Temple's inequality for a well between two plateaus

(a) A particle on the line has H = −d²/dx² + V with V = 4 tanh⁴x + (1/2) tanh x (ħ²/2m = 1). E₀ is its lowest energy. Enclose E₀ from the mean and variance of H in simple states, with a proved bound on the next level.
(b) As in (a), with V = 4 tanh⁴x + 2 tanh x.
(c) As in (a), with V = 4 tanh⁴x + 4 tanh x.

Bounds are rounded outwards (lower ones down, upper ones up), ρ is rounded down, and energy variances are rounded up. Gaps and percentages come from the rounded numbers as printed.

(a) Put t = tanh x ∈ (−1, 1), so that t′ = 1 − t² and V = 4t⁴ + t/2, which tends to 7/2 on the left and 9/2 on the right.

Let E₁ be the bottom of the rest of the spectrum. The Rosen–Morse potential V₀ = 6t² + t/2 has levels eₙ = 6 − (2 − n)² − (1/16)/(2 − n)² while 2 − n > 1/2, and a continuum from 11/2. Since
  V − V₀ + 9/4 = 4t⁴ − 6t² + 9/4 = 4(t² − 3/4)² ≥ 0
min–max gives E₁ ≥ 79/16 − 9/4 = 43/16.

If E₁ ≥ ρ, then (H − E₀)(H − ρ) ≥ 0, so a state of mean energy η < ρ and variance σ² gives Temple's bounds η − σ²/(ρ − η) ≤ E₀ ≤ η. Take ρ = 43/16.

For ψ = φ = e^(−x/8) (sech x)^(5/4), (H − 79/64)ψ = (4t⁴ − 45t²/16 + 3t/16)φ. Averaging over the normalized φ², (n + 5/2)⟨tⁿ⁺¹⟩ = n⟨tⁿ⁻¹⟩ − (1/4)⟨tⁿ⟩, so ⟨t⟩ = −1/10, ⟨t²⟩ = 41/140, ⟨t³⟩ = −17/280, ⟨t⁴⟩ = 13/80, ⟨t⁵⟩ = −127/2912, ⟨t⁶⟩ = 3197/29120 and ⟨t⁸⟩ = 1361/16640. Then
  (ψ, (H − 79/64)ψ) = ⟨4t⁴ − 45t²/16 + 3t/16⟩ = 13/20 − 369/448 − 3/160 = −431/2240
  ‖(H − 79/64)ψ‖² = ⟨16t⁸ − 45t⁶/2 + 3t⁵/2 + 2025t⁴/256 − 135t³/128 + 9t²/256⟩ = 1361/1040 − 28773/11648 − 381/5824 + 5265/4096 + 459/7168 + 369/35840 = 7069/53248
so η = 79/64 − 431/2240 = 1167/1120 and σ² = 7069/53248 − (431/2240)² < 0.0958. Thus E₀ ≥ 1167/1120 − 0.0958/(43/16 − 1167/1120) > 0.983.

So 0.983 ≤ E₀ ≤ 1.042, a gap of 5.2% of the zero-point energy (1.14). Numerically (uncertified) E₀ ≈ 1.0222. On the same scale the lower bound misses it by 3.4%, and the upper by 1.7%. Weinstein's η − σ, which is first order in σ, gives only E₀ ≥ 0.732 for this state.

(b) Put t = tanh x ∈ (−1, 1), so that t′ = 1 − t² and V = 4t⁴ + 2t, which tends to 2 on the left and 6 on the right.

The Rosen–Morse potential V₀ = 6t² + 2t has levels eₙ = 6 − (2 − n)² − 1/(2 − n)² while 2 − n > 1, and a continuum from 4. Since
  V − V₀ + 9/4 = 4t⁴ − 6t² + 9/4 = 4(t² − 3/4)² ≥ 0
min–max gives E₁ ≥ 4 − 9/4 = 7/4.

Take ρ = 7/4.

For ψ = φ = e^(−3x/4) (sech x)^(3/2), (H − 15/16)ψ = (4t⁴ − 15t²/4 − t/4)φ. Averaging over the normalized φ², (n + 3)⟨tⁿ⁺¹⟩ = n⟨tⁿ⁻¹⟩ − (3/2)⟨tⁿ⟩, so ⟨t⟩ = −1/2, ⟨t²⟩ = 7/16, ⟨t³⟩ = −53/160, ⟨t⁴⟩ = 193/640, ⟨t⁵⟩ = −65/256, ⟨t⁶⟩ = 967/4096 and ⟨t⁸⟩ = 32203/163840. Then
  (ψ, (H − 15/16)ψ) = ⟨4t⁴ − 15t²/4 − t/4⟩ = 193/160 − 105/64 + 1/8 = −99/320
  ‖(H − 15/16)ψ‖² = ⟨16t⁸ − 30t⁶ − 2t⁵ + 225t⁴/16 + 15t³/8 + t²/16⟩ = 32203/10240 − 14505/2048 + 65/128 + 8685/2048 − 159/256 + 7/256 = 2223/10240
so η = 15/16 − 99/320 = 201/320 and σ² = 2223/10240 − (99/320)² < 0.122. Thus E₀ ≥ 201/320 − 0.122/(7/4 − 201/320) > 0.519.

So 0.519 ≤ E₀ ≤ 0.629, a gap of 8.2% of the zero-point energy (1.34). Numerically (uncertified) E₀ ≈ 0.5899. On the same scale the lower bound misses it by 5.3%, and the upper by 2.9%. Weinstein's η − σ, which is first order in σ, gives only E₀ ≥ 0.278 for this state.

(c) Put t = tanh x ∈ (−1, 1), so that t′ = 1 − t² and V = 4t⁴ + 4t, which tends to 0 on the left and 8 on the right.

The Rosen–Morse potential V₀ = 70t²/9 + 28t/9 has levels eₙ = 70/9 − (7/3 − n)² − (196/81)/(7/3 − n)² while 7/3 − n > √14/3, and a continuum from 14/3. Since
  V − V₀ + 14/3 = 4t⁴ − 70t²/9 + 8t/9 + 14/3 = (t + 1)[(t + 1)[4(t − 1)² + 2/9] + 4/9] ≥ 0
min–max gives E₁ ≥ 167/36 − 14/3 = −1/36.

Take ρ = −1/25.

For ψ = φ = e^(−3x/2) sech²x, (H + 1/4)ψ = (4t⁴ − 6t² − 2t)φ. Averaging over the normalized φ², (n + 4)⟨tⁿ⁺¹⟩ = n⟨tⁿ⁻¹⟩ − 3⟨tⁿ⟩, so ⟨t⟩ = −3/4, ⟨t²⟩ = 13/20, ⟨t³⟩ = −23/40, ⟨t⁴⟩ = 21/40, ⟨t⁵⟩ = −31/64, ⟨t⁶⟩ = 29/64 and ⟨t⁸⟩ = 259/640. Then
  (ψ, (H + 1/4)ψ) = ⟨4t⁴ − 6t² − 2t⟩ = 21/10 − 39/10 + 3/2 = −3/10
  ‖(H + 1/4)ψ‖² = ⟨16t⁸ − 48t⁶ − 16t⁵ + 36t⁴ + 24t³ + 4t²⟩ = 259/40 − 87/4 + 31/4 + 189/10 − 69/5 + 13/5 = 7/40
so η = −1/4 − 3/10 = −11/20 and σ² = 7/40 − (3/10)² = 17/200. Thus E₀ ≥ −11/20 − (17/200)/(−1/25 + 11/20) = −43/60 > −0.717.

So −0.717 ≤ E₀ ≤ −0.550, a gap of 29% of the binding energy. Numerically (uncertified) E₀ ≈ −0.5774. On the same scale the lower bound misses it by 24%, and the upper by 4.7%. Weinstein's η − σ, which is first order in σ, gives only E₀ ≥ −0.842 for this state.